Raising a lower bound one Pauli string at a time: one C=C bond and two lone pairs of the molecule C=C=CS

The molecule C₃H₄S (SMILES C=C=CS, with its heavy atoms numbered from the left). Bond lengths in Å: C2–C3 1.29. We keep 8 electrons in 6 atom-centred combinations of RHF/6-31G orbitals, and freeze the other 30. They are 1 = sp(C2→C3), 2 = sp(C3→C2), 3 = sp(S), 4 = p(C2), 5 = p(C3), 6 = p(S).

We keep only the states in which each of the orbital pairs (1, 2) and (4, 5) holds one up and one down electron. Orbitals 3 and 6 stay full. Each electron is then a qubit, which is 0 in the first orbital of its pair and 1 in the second. Qubits 1 and 2 are the pairs' up electrons, and 3 and 4 their down electrons. Leaving out states can only raise the energy, so a lower bound for these qubits is not one for the whole active space. In Pauli strings, with rounded coefficients in millihartree and without its constant or any very small terms, H is defined as the average of this sum and its image under the exchange of qubits 1 ↔ 3 and 2 ↔ 4:
−1396 X1 − 17 Z1 − 372 X2 + 49 Z2 − 17 X1X2 + 4 X1Z2 − 24 Y1Y2 + 139 Z1Z2 + 14 X1X3 + 3 X1Z3 + 146 Z1Z3 + 12 X1X4 + 6 X1Z4 + 221 Z1Z4 + 6 X2X4 + 142 Z2Z4

E₀ is the lowest eigenvalue of this H. Its energy is linear in the moments, the expectation values of Pauli strings. As H is real, we can take the state to be real, so that strings with an odd number of Y's have moment zero. We also average the state over the exchange, so that a string and its image have the same moment. Minimizing ⟨H⟩ over all values of the moments that meet a chosen set of necessary conditions is a semidefinite program, and gives a lower bound (the moment or sum-of-squares hierarchy, or bootstrap).

The conditions that we impose are:
- Box bounds: every moment is within ±1.
- The square O†O has ⟨O†O⟩ ≥ 0 for every real combination O of the operators in a chosen basis, so that their moment matrix ⟨A†B⟩ is positive semidefinite. The basis can hold 1 and any string, times i if it has an odd number of Y's. Products follow from X² = Y² = Z² = 1, XY = iZ, YZ = iX and ZX = iY. A moment enters the program when it first appears in H or in a condition, so a larger basis can bring new unknowns. So we test a candidate on the known part of its matrix, leaving out the operators whose products with it are new moments.

This H is small enough to diagonalize, so we do that first. To make a trial state, we take the main kets of the exact lowest state, and optimize and round their amplitudes. This trial state, which we don't normalize, gives an upper bound. Its kets give the qubits in order, with Z = 1 on 0 and Z = −1 on 1.
ψ = 20|1100⟩ + 20|0011⟩ + 18|0110⟩ + 18|1001⟩ + 17|0100⟩ + 17|1110⟩ + 17|0001⟩ + 17|0101⟩ + 17|1011⟩ + 15|1101⟩ + 15|0111⟩ + 13|1010⟩ + 12|1000⟩ + 12|0010⟩ + 11|1111⟩ + 9|0000⟩
Its energy is U ≈ −1801.305. By the gap we mean U minus the lower bound, and by a gain or loss a rise or fall of the lower bound. We also use E₀ to judge our progress and decide when to stop.

We start with these operators in the basis:
Basis: 1, X1, Z1, X2, Z2, X3, Z3, X4, Z4
The bound is then −2149.

At each step we look for single operators or small groups that would rule out the current minimizer, and shortlist them, mainly by cheap estimates that use ψ. We try each candidate by solving again, and keep the one that raises the bound most per operator. Those that we show or work through are picked afterwards: the winner, and a sample that favours large gains and violations. Choices are made before rounding, and ties or very near ties are broken arbitrarily. Gains, losses and computed bounds follow from the rounded gaps, so a very small gain or loss shows as zero. Moments, matrix entries, weights and other diagnostics are each rounded from unrounded values, so they can disagree in the last digits, or show as zero when small. Numbers are computed in floating point unless they are called proved. Proved bounds are rounded outwards, and the windows between them come from the printed numbers. By the minimizer we mean the optimal moments, taken near their analytic centre if they aren't unique.

The dual solution is a certificate: it writes ⟨H⟩ as the bound plus nonnegative terms, such as weighted squares. A term's slack is its value in ψ, so the slacks add up to the gap and show where the bound, or ψ, falls short. In a tight certificate, an operator's square can therefore have a large weight only if the operator nearly annihilates ψ. A certificate's split into squares isn't unique, so squares that we quote in different places can come from different splits. If a square averages to −v at the minimizer, forcing it up to zero should raise the bound by about kv²/2, where k is its stiffness. A new operator often gains more than that, since it allows other squares too. One extra solve gives the stiffness of every square: 1/k = gᵀ(∇²Φ)⁻¹g, where g is the gradient of that average with respect to the independent moments, and Φ = −μ Σ log det is the interior-point solver's barrier, summed over the blocks and scalar inequalities, at the central path's point with μ = gap/200. These estimates can be a poor guide, so we leave them out of a step's table, or its set of worked examples, if that has an estimate far above the gap.

Step 1. The gap is 348. We try 50 candidates, and show 9.
Terms with most slack, taking at most one from each block: the square of Z1 + Z3 + 0.83 Z2 + 0.83 Z4 + … with weight 74 has 174.
(a) The minimizer has ⟨Z1Z4⟩ = −1.00 (−0.10 in ψ) and ⟨X1⟩ = 1.00. For O = Z2 + 0.7 Z3 − 0.7 Z2X3,
⟨O†O⟩ = 1.98 + 1.4⟨Z1Z4⟩ − 1.4⟨X1⟩ = 1.98 − 1.40 − 1.40 = −0.82, against 0.45 in ψ.
Adding Z2X3 would bring in 4 new moments, and give the enlarged matrix the lowest eigenvalue −0.41, whose eigenvector's square has stiffness 2800, which suggests a gain of 235. It gains 79.
(b) The minimizer has ⟨Z1Z3⟩ = −1.00 (−0.09 in ψ). For O = Z1 − 0.7 iY1 + 0.7 Z3,
⟨O†O⟩ = 1.98 − 1.4⟨X1⟩ + 1.4⟨Z1Z3⟩ = 1.98 − 1.40 − 1.40 = −0.82, against 0.47 in ψ.
Adding iY1 would give eigenvalue −0.51 and stiffness 4200, so we expect 546, except that a gain can't exceed the gap. It gains 217.
Gains from other candidates: iY2 → 176; iY3 and iY4 → 344; iX1Y2 → 174; iY1X2 → 176; iY1Z2 → 103; iX3Y4 → 174; iY3X4 → 176.
We keep iY1. To see why iY1 and Z1 go together, note that iY1|0100⟩ = Z1|1100⟩. These kets have amplitudes 17 and 20 in ψ, so they cancel in iY1 − 0.85 Z1. Its square averages to 0.044 in ψ, against 1.0 for iY1 alone. The new certificate has iY1 in the square of Z1 − 0.99 iY1 + 0.15 Z4 + 0.11 Z3 + …, with weight 677, and its cross terms with iY1 supply −1340 of the coefficient −1396 of ⟨X1⟩ in ⟨H⟩.

Step 2. The gap is 131.1. We try 50 candidates, and show 12.
(a) The minimizer has ⟨Y1Y2⟩ = 1 (0.07 in ψ; coefficient −24 in ⟨H⟩, counting every term with this moment), ⟨X1X2⟩ = 0.99 and ⟨Z1Z2⟩ = 0.07. For O = iX1Y2 + 0.7 Z1 − 0.7 Z2,
⟨O†O⟩ = 1.98 − 1.4⟨Y1Y2⟩ − 1.4⟨X1X2⟩ − 0.98⟨Z1Z2⟩ = 1.98 − 1.40 − 1.39 − 0.07 = −0.88, against 0.61 in ψ.
Adding iX1Y2 gains 105.9.
(b) The minimizer has ⟨X2⟩ = 1.00. For O = iY2 − 0.7 iY1 − 0.7 Z2,
⟨O†O⟩ = 1.98 − 1.4⟨Y1Y2⟩ − 1.4⟨X2⟩ = 1.98 − 1.40 − 1.40 = −0.82, against 0.57 in ψ.
Adding iY2 gains 126.6.
Gains from other candidates: iY4 → 104.3; iX1Y4 → 78.2; iY2X4 → 2.6; Z2Z4 → 103.3; iX3Y4 → 104.4; iY3X4 → 24.1; Y1Y2Z4 → 22.0; X1Y3Y4 → 19.8; Z2X3X4 → 73.9; Z2X3Z4 → 82.5.
We keep iY2. Note that iY2|0111⟩ = Z2|0011⟩. These kets have amplitudes 15 and 20 in ψ, so they cancel in iY2 − 0.75 Z2. Its square averages to 0.16 in ψ, against 1.0 for iY2 alone. The new certificate has iY2 in the square of Z2 − 0.94 iY2 + 0.35 Z4 + 0.11 Z3 + …, with weight 183, and its cross terms with iY2 supply −343 of the coefficient −372 of ⟨X2⟩ in ⟨H⟩.

Step 3. The gap is 4.46. We try 50 candidates, and show 11.
Terms with most slack: the square of iY1 − 0.94 Z1 + 0.94 Z2 + 1.3 + … with weight 11 has 2.1.
The off-diagonal moments that lower the minimizer's energy most, relative to ψ, are ⟨X2X4⟩ = 0.72 (0.98 in ψ; coefficient 6 in ⟨H⟩), ⟨X1X4⟩ = 0.85 (0.94 in ψ; coefficient 12 in ⟨H⟩), ⟨X1X2⟩ = 0.97 (0.93 in ψ; coefficient −17 in ⟨H⟩) and ⟨X1X3⟩ = 0.95 (0.99 in ψ; coefficient 14 in ⟨H⟩).
The minimizer has ⟨X1X3⟩ = 0.9470 (0.99 in ψ; coefficient 14 in ⟨H⟩), ⟨X1⟩ = 0.9865 and ⟨Z1Z4⟩ = −0.100. For O = iY1 − 0.56 Z1 − 0.46 iY1X3 − 0.06 Z4,
⟨O†O⟩ = 1.5288 − 2.04⟨X1⟩ + 0.5152⟨X1X3⟩ + 0.0672⟨Z1Z4⟩ = 1.5288 − 2.0125 + 0.4879 − 0.0067 = −0.0025, against 0.015 in ψ.
Adding iY1X3 would bring in the new moments ⟨Y1Y3⟩ and ⟨Y1Y2X3⟩, and give eigenvalue −0.0032 and stiffness 200000, so we expect 1.0. It gains 0.35.
Other candidates:
add | lowest eigenvector of the enlarged matrix | eigenvalue −v | eigenvector's square in ψ | k | kv²/2 | gain
X1Z2 | 0.6 X1Z2 + 0.4 iY1 − 0.4 Z1 − 0.4 iY2 + … | −0.012 | 0.016 | 34000 | 2.4 | 0.84
Z1Z3 | 0.4 X1 + 0.4 X3 − 0.08 Z1Z3 − 0.8 + … | −0.0067 | 0.0059 | 62000 | 1.4 | 0.58
X2X3 | 0.5 X2 + 0.5 X3 − 0.5 X2X3 − 0.5 + … | −0.058 | 0.014 | 5400 | 9.1 | 1.60
X2X4 | 0.5 X2X4 − 0.5 X2 − 0.5 X4 + 0.5 + … | −0.13 | 0.10 | 850 | 7.2 | 1.63
Z2X4 | 0.8 Z2 − 0.4 iY2 − 0.4 Z2X4 + 0.2 Z4 + … | −0.070 | 0.012 | 2900 | 7.1 | 2.39
iZ2Y4 | 0.7 X4 − 0.6 X3 − 0.2 iZ2Y4 − 0.2 + … | −0.042 | 0.018 | 8000 | 7.1 | 2.00
Z2Z4 | 0.4 X4 + 0.4 X2 − 0.3 Z2Z4 − 0.8 + … | −0.072 | 0.011 | 2700 | 7.0 | 2.45
iZ3Y4 | 0.8 X3 − 0.3 X4 − 0.05 iZ3Y4 − 0.4 + … | −0.0029 | 0.022 | 38000 | 0.16 | 0.23
X1X3X4 | 0.5 X3 − 0.5 X4 − 0.5 X1 + 0.5 X1X3X4 + … | −0.066 | 0.025 | 2900 | 6.3 | 0.91
X2X3X4 | 0.5 X2X3X4 − 0.5 X2 − 0.5 X4 + 0.5 X3 + … | −0.11 | 0.11 | 810 | 4.9 | 0.99
We keep Z2Z4.

Step 4. The gap is 2.014. We try 51 candidates, and show 8.
Terms with most slack: the square of iY1 − 0.93 Z1 − 0.82 iY2 − 1.71 + … with weight 19 has 0.9.
The minimizer has ⟨X1X4⟩ = 0.910 (0.939 in ψ; coefficient 12 in ⟨H⟩), ⟨X1⟩ = 0.987 and ⟨X2⟩ = 0.937. For O = X2 + X3 − X2X3 − 1,
⟨O†O⟩ = 4 + 4⟨X1X4⟩ − 4⟨X1⟩ − 4⟨X2⟩ = 4.000 + 3.640 − 3.948 − 3.748 = −0.056, against 0.054 in ψ.
Adding X2X3 would bring in 4 new moments, and give eigenvalue −0.014 and stiffness 920, so we expect 0.090. It gains 0.140.
Other candidates:
add | eigenvector | −v | in ψ | k | kv²/2 | gain
X1X3 | 0.5 X1 + 0.5 X3 − 0.5 X1X3 − 0.5 + … | −0.025 | 0.010 | 5500 | 1.7 | 0.364
Z1X3 | 0.8 Z1 − 0.4 iY1 − 0.4 Z1X3 + 0.08 Z3 + … | −0.0068 | 0.0051 | 41000 | 0.95 | 0.272
iY2Z3 | 0.6 X1 − 0.4 X2 + 0.04 iY2Z3 − 0.5 + … | −0.0017 | 0.017 | 64000 | 0.092 | 0.049
Z2X3 | 0.8 Z2 − 0.4 iY2 − 0.3 Z2X3 + 0.2 Z4 + … | −0.0084 | 0.0032 | 74000 | 2.6 | 0.884
Z2X4 | 0.7 Z2 − 0.4 iY2 − 0.3 Z2X4 + 0.3 + … | −0.0011 | 0.0054 | 220000 | 0.13 | 0.055
X1Z2Z4 | 0.6 X1 + 0.4 X1Z2Z4 − 0.4 Z2Z4 − 0.5 + … | −0.018 | 0.017 | 120 | 0.019 | 0.046
Z2Z3X4 | 0.7 X4 − 0.7 X3 − 0.2 Z2Z4 + 0.07 Z2Z3X4 + … | −0.0050 | 0.013 | 39000 | 0.49 | 0.132
We keep Z2X3.

Step 5. The gap is 1.130. We try 50 candidates, and show 6.
add | eigenvector | −v | in ψ | k | kv²/2 | gain
X1X3 | 0.5 X1X3 − 0.5 X1 − 0.5 X3 + 0.5 + … | −0.022 | 0.010 | 960 | 0.23 | 0.053
Z1X3 | 0.8 Z1 − 0.4 iY1 − 0.4 Z1X3 − 0.3 Z2 + … | −0.0091 | 0.0026 | 11000 | 0.46 | 0.119
X3Z4 | 0.5 Z2 − 0.5 Z2X3 + 0.5 Z4 − 0.5 X3Z4 + … | −0.022 | 0.011 | 72 | 0.017 | 0.031
iX1Z2Y4 | 0.5 Z2Z4 − 0.4 iX1Z2Y4 − 0.3 X3 + 0.7 + … | −0.012 | 0.011 | 180 | 0.013 | 0.021
iY1Z2Z4, Z1Z2Z4 | 0.5 Z1 + 0.5 Z1Z2Z4 − 0.5 iY1 − 0.5 iY1Z2Z4 + … | −0.029 | 0.0031 | 73 | 0.031 | 0.133
iZ2Y3Z4 | 0.7 Z2 − 0.6 iY2 + 0.2 Z4 + 0.03 iZ2Y3Z4 + … | −0.00073 | 0.0013 | 610000 | 0.16 | 0.222
We keep iZ2Y3Z4.

Step 6. The gap is 0.908. We try 51 candidates, and show 9.
Terms with most slack: the square of Z1 − iY1 − 0.24 X1 − 0.24 X3 + … with weight 108 has 0.40.
add | eigenvector | −v | in ψ | k | kv²/2 | gain
iY1X3 | 0.7 iY1 − 0.5 Z1 − 0.3 iY1X3 − 0.3 Z2X3 + … | −0.0020 | 0.0054 | 9200 | 0.018 | 0.011
Z1X3 | 0.7 Z1 − 0.4 Z1X3 − 0.4 iY1 − 0.3 Z2 + … | −0.0084 | 0.0029 | 7800 | 0.28 | 0.117
X1Z4 | 0.6 Z4 + 0.5 Z2 − 0.5 iY2 − 0.4 X1Z4 + … | −0.021 | 0.0035 | 420 | 0.093 | 0.192
iY2Z4 | 0.5 iY2Z4 − 0.4 X2 + 0.4 X3 − 0.4 + … | −0.032 | 0.013 | 150 | 0.077 | 0.088
iZ2Y4 | 0.5 iZ2Y4 − 0.4 X4 − 0.4 Z2Z4 + 0.4 X1 + … | −0.036 | 0.011 | 140 | 0.091 | 0.106
X3Z4 | 0.5 Z2X3 + 0.5 X3Z4 − 0.5 Z4 − 0.5 Z2 + … | −0.051 | 0.0038 | 80 | 0.10 | 0.121
X1X2Z4 | 0.6 Z2 + 0.5 Z4 − 0.4 X1X2Z4 − 0.2 Z2X3 + … | −0.016 | 0.012 | 200 | 0.026 | 0.031
iY2Y3Y4 | 0.6 X4 + 0.4 iY2Y3Y4 + 0.4 iZ2Y3Z4 + 0.3 Z2X3 + … | −0.016 | 0.0093 | 10 | 0.001 | 0.009
Z2X3Z4 | 0.5 X3 + 0.5 Z2X3Z4 − 0.5 Z2Z4 − 0.5 + … | −0.043 | 0.013 | 78 | 0.072 | 0.076
We keep X1Z4. The new certificate has X1Z4 in the square of iY1 − Z1 − 0.1 Z3 − 0.1 X1Z4 + …, with weight 638.

Step 7. The gap is 0.716. We try 50 candidates, and show 9.
add | eigenvector | −v | in ψ | k | kv²/2 | gain
X1X3 | 0.5 X1X3 − 0.5 X1 − 0.5 X3 + 0.5 + … | −0.020 | 0.010 | 900 | 0.18 | 0.056
Z1X3 | 0.8 Z1 − 0.5 iY1 − 0.3 Z1X3 + 0.1 Z2X3 + … | −0.0079 | 0.0019 | 4900 | 0.15 | 0.091
iZ2Y4 | 0.5 Z1 − 0.5 iY1 + 0.4 iZ2Y4 − 0.4 Z2Z4 + … | −0.013 | 0.0036 | 140 | 0.012 | 0.019
Y3Y4 | 0.4 X4 + 0.3 Z2X3 + 0.05 Y3Y4 − 0.7 + … | −0.00087 | 0.0053 | 2300 | 0.001 | 0.002
iZ3Y4 | 0.4 X3 + 0.3 X1 − 0.03 iZ3Y4 − 0.8 + … | −0.00064 | 0.010 | 9200 | 0.002 | 0.002
X1X2X3 | 0.5 X1 + 0.5 X3 − 0.5 X1X2X3 − 0.5 X2 + … | −0.0073 | 0.010 | 1000 | 0.027 | 0.070
iZ1Z2Y3 | 0.7 Z2X3 − 0.5 Z2 + 0.3 Z4 − 0.08 iZ1Z2Y3 + … | −0.0036 | 0.0029 | 310 | 0.002 | 0.100
Y2Y3Z4 | 0.5 iZ2Y3Z4 + 0.4 Y2Y3Z4 + 0.4 X3 − 0.4 + … | −0.017 | 0.0051 | 60 | 0.009 | 0.010
iY2Z3Z4 | 0.5 X3 − 0.5 X2 + 0.5 iZ2Y3Z4 − 0.4 iY2Z3Z4 + … | −0.021 | 0.011 | 38 | 0.008 | 0.016
We keep iZ1Z2Y3.

Step 8. The gap is 0.616. We try 51 candidates, and show 12.
Terms with most slack: the square of X3 + 0.96 X1 + 0.86 Z1 − 0.85 iY1 + … with weight 7.2 has 0.29.
The minimizer has ⟨X1X3⟩ = 0.954 (0.985 in ψ; coefficient 14 in ⟨H⟩), ⟨X1⟩ = 0.9882 and ⟨Z1Z3⟩ = −0.094. For O = Z2X3 − 0.5 Z2 − 0.5 X1Z2X3 − 0.1 iZ1Z2Y3,
⟨O†O⟩ = 1.51 − 2⟨X1⟩ + 0.2⟨Z1Z3⟩ + 0.5⟨X1X3⟩ = 1.5100 − 1.9764 − 0.0188 + 0.4770 = −0.0082, against 0.0090 in ψ.
Adding X1Z2X3 would bring in the new moments ⟨X1X2X3⟩ and ⟨X1X2X3Z4⟩, and give eigenvalue −0.0091 and stiffness 5200, so we expect 0.22. It gains 0.088.
Gains from other candidates: X1X3 → 0.054; iY1X3 → 0.093; iY1X3 and Z1X3 → 0.095; Z1X3 → 0.087; Z1Z3 → 0.031; Z1X2Z3 → 0.007; Z1Z2Z3 → 0.015; iX1Z2Y4 → 0.013; X1X3X4 → 0.064; X1X3Z4 → 0.108; Z2X3X4 → 0.005.
We keep X1X3Z4. The new certificate has X1X3Z4 in the square of iY2 − 0.94 Z2X3 − 0.31 X1X3Z4 − 0.13 Z4 + …, with weight 73, and its cross terms with X1X3Z4 supply 5.8 of the coefficient 14 of ⟨X1X3⟩ in ⟨H⟩.

Step 9. The gap is 0.508. We try 50 candidates, and show 7.
add | eigenvector | −v | in ψ | k | kv²/2 | gain
X1Z2 | 0.8 iY2 − 0.5 X1Z2 − 0.3 Z2 − 0.2 Z4 + … | −0.0058 | 0.0036 | 4500 | 0.076 | 0.087
iY1Z2, Z1Z2 | 0.6 X2 − 0.4 iY1Z2 − 0.4 X1 + 0.4 Z1Z2 + … | −0.0039 | 0.0056 | 9200 | 0.070 | 0.084
iY1Z4 | 0.7 X2 − 0.6 X1 − 0.2 Z2Z4 + 0.05 iY1Z4 + … | −0.0023 | 0.012 | 7900 | 0.021 | 0.015
Z2Z3 | 0.7 X2 − 0.5 X1 − 0.08 Z2Z3 − 0.3 + … | −0.0052 | 0.0080 | 5500 | 0.074 | 0.076
iX1Y2X3 | 0.8 Z2X3 − 0.5 iX1Y2X3 − 0.2 iY2 − 0.2 X2 + … | −0.0061 | 0.0066 | 9600 | 0.18 | 0.075
iY2Y3Y4 | 0.5 X4 + 0.5 iZ2Y3Z4 + 0.5 iY2Y3Y4 − 0.4 X2 + … | −0.027 | 0.014 | 11 | 0.004 | 0.043
Z2X3X4 | 0.6 Z2 − 0.6 Z2X3X4 − 0.2 X2 + 0.2 X1X3Z4 + … | −0.0049 | 0.0094 | 4500 | 0.054 | 0.026
We keep X1Z2.

Step 10. The gap is 0.421. We try 52 candidates, and show 10.
Terms with most slack: the square of iY1 − 0.98 Z1 + 0.27 Z2 − 0.24 iY2 + … with weight 407 has 0.20.
add | eigenvector | −v | in ψ | k | kv²/2 | gain
iY1X3 | 0.4 X1X3Z4 + 0.4 iY1X3 + 0.4 Z2X3 − 0.4 X1Z4 + … | −0.0046 | 0.0025 | 3700 | 0.039 | 0.064
Z1X3 | 0.7 Z1 − 0.4 Z1X3 − 0.4 iY1 + 0.3 X1Z4 + … | −0.0021 | 0.00061 | 21000 | 0.046 | 0.051
iZ1Y3 | 0.5 Z2 + 0.4 X3 − 0.4 X2 − 0.08 iZ1Y3 + … | −0.0048 | 0.0017 | 3800 | 0.044 | 0.068
X1X2X3 | 0.5 Z4 − 0.4 iY2 − 0.4 X1X2X3 − 0.4 X1X3Z4 + … | −0.0037 | 0.0027 | 2300 | 0.016 | 0.018
Y1Z2Y3 | 0.5 iZ1Z2Y3 + 0.5 Y1Z2Y3 − 0.3 Z2X3 − 0.3 + … | −0.050 | 0.0066 | 29 | 0.036 | 0.057
iY1Z2Z3 | 0.5 iZ1Z2Y3 − 0.5 iY1Z2Z3 − 0.4 X1 + 0.4 X3 + … | −0.072 | 0.012 | 14 | 0.036 | 0.062
X1Z2X4 | 0.4 X1Z2X4 − 0.4 X3 + 0.4 X2 − 0.4 Z2 + … | −0.0036 | 0.0060 | 2700 | 0.017 | 0.014
X1Z3Z4 | 0.5 iY1 − 0.5 Z1 − 0.4 X4 + 0.05 X1Z3Z4 + … | −0.0020 | 0.0019 | 6600 | 0.013 | 0.029
iY1Z3Z4, Z1Z3Z4 | 0.5 Z1Z3Z4 − 0.5 iY1Z3Z4 + 0.4 X3 − 0.4 X1X3Z4 + … | −0.047 | 0.0059 | 37 | 0.041 | 0.071
iY1Z2X3Z4 | 0.5 X1Z4 + 0.4 iY2 − 0.4 Z2X3 − 0.06 iY1Z2X3Z4 + … | −0.00094 | 0.0013 | 24000 | 0.011 | 0.064
We keep iZ1Y3.

With 10 operators added, the bound is −1801.658 and the gap is 0.353. We stop here, because little is left to gain in this way.

Putting every allowed operator into the basis would leave a gap of 0.224.

To see which of the first 9 choices still matter, we take each out of the final basis in turn:
operators | gain when added | loss if removed now
iY1 | 217 | 23.46
iY2 | 126.6 | 26.50
Z2Z4 | 2.45 | 1.465
Z2X3 | 0.884 | 0.682
iZ2Y3Z4 | 0.222 | 0.522
X1Z4 | 0.192 | 0.237
iZ1Z2Y3 | 0.100 | 0.290
X1X3Z4 | 0.108 | 0.221
X1Z2 | 0.087 | 0.125

A cheaper search takes the candidate with the highest score per operator at each step, without trying the others. Let −v be the lowest eigenvalue that the candidate's block would have at the minimizer, and s the average in ψ of that eigenvector's square. From the same start, each score picks up to 10 operators, and stops sooner if it finds no candidate that fits. These are its picks, and the gap after each:
By the violation v: iX1Y2 → 173.8; iY1X2 → 123.4; iY1Z2 → 108.9; X2X4 → 107.8; iY1 → 4.86; iZ2Y4 → 2.813; iY1Z2X4 → 2.579; iZ1Y2 → 1.725; iY4 → 0.864; Y2Y4 → 0.634.
By the relative violation v/(v + s): iY2Z4 → 250.7; iZ2Y4 → 249.4; X2Z4 → 247.9; iZ2Y3 → 150.8; Z2Z3 → 137.5; X2X3Z4 → 137.5; X1X4 → 133.2; iY1Z3X4 → 39.0; iZ1Y3X4 → 36.0; X1Z3 → 35.3.
By their product v²/(v + s): iX1Y2 → 173.8; iY1X2 → 123.4; iY1Z2 → 108.9; X2X4 → 107.8; iY1 → 4.86; iZ2Y4 → 2.813; iY1Z2X4 → 2.579; iZ1Y2 → 1.725; iY4 → 0.864; Y2Y4 → 0.634.
The search above left 0.353 after 10 operators.

The sum-of-squares certificate for the conditions that we chose, rounded to rational numbers and verified in exact arithmetic, proves E₀ ≥ −1801.658. These are some of its main squares:
weight | operator | slack
525 | Z1 − iY1 + 0.11 Z3 + 0.11 X1Z4 + … | 0.165
361 | Z2 − 0.51 iY2 − 0.47 Z2X3 + 0.19 Z4 + … | 0.085
78 | Z2X3 − 0.95 iY2 + 0.34 X1X3Z4 − 0.2 X1Z4 + … | 0.064
5.2 | X3 − 0.95 X2 − 0.58 X4 + 0.53 X1 + … | 0.039
Note that Z1|0100⟩ = iY1|1100⟩. These kets have amplitudes 17 and 20 in ψ, so they cancel in Z1 − 0.85 iY1. Its square averages to 0.044 in ψ, against 1.0 for Z1 alone.
Note that Z2|0111⟩ = iY2|0011⟩. These kets have amplitudes 15 and 20 in ψ, so they cancel in Z2 − 0.75 iY2. Its square averages to 0.16 in ψ, against 1.0 for Z2 alone.
Note that Z2X3|0101⟩ = iY2|0011⟩. These kets have amplitudes 17 and 20 in ψ, so they cancel in Z2X3 − 0.85 iY2. Its square averages to 0.13 in ψ, against 1.0 for Z2X3 alone.

With the trial state, we have proved −1801.658 ≤ E₀ ≤ −1801.304, a window of 0.354. Our earlier diagonalization gave E₀ ≈ −1801.529, so the lower bound is off by 0.129 and the upper by 0.225.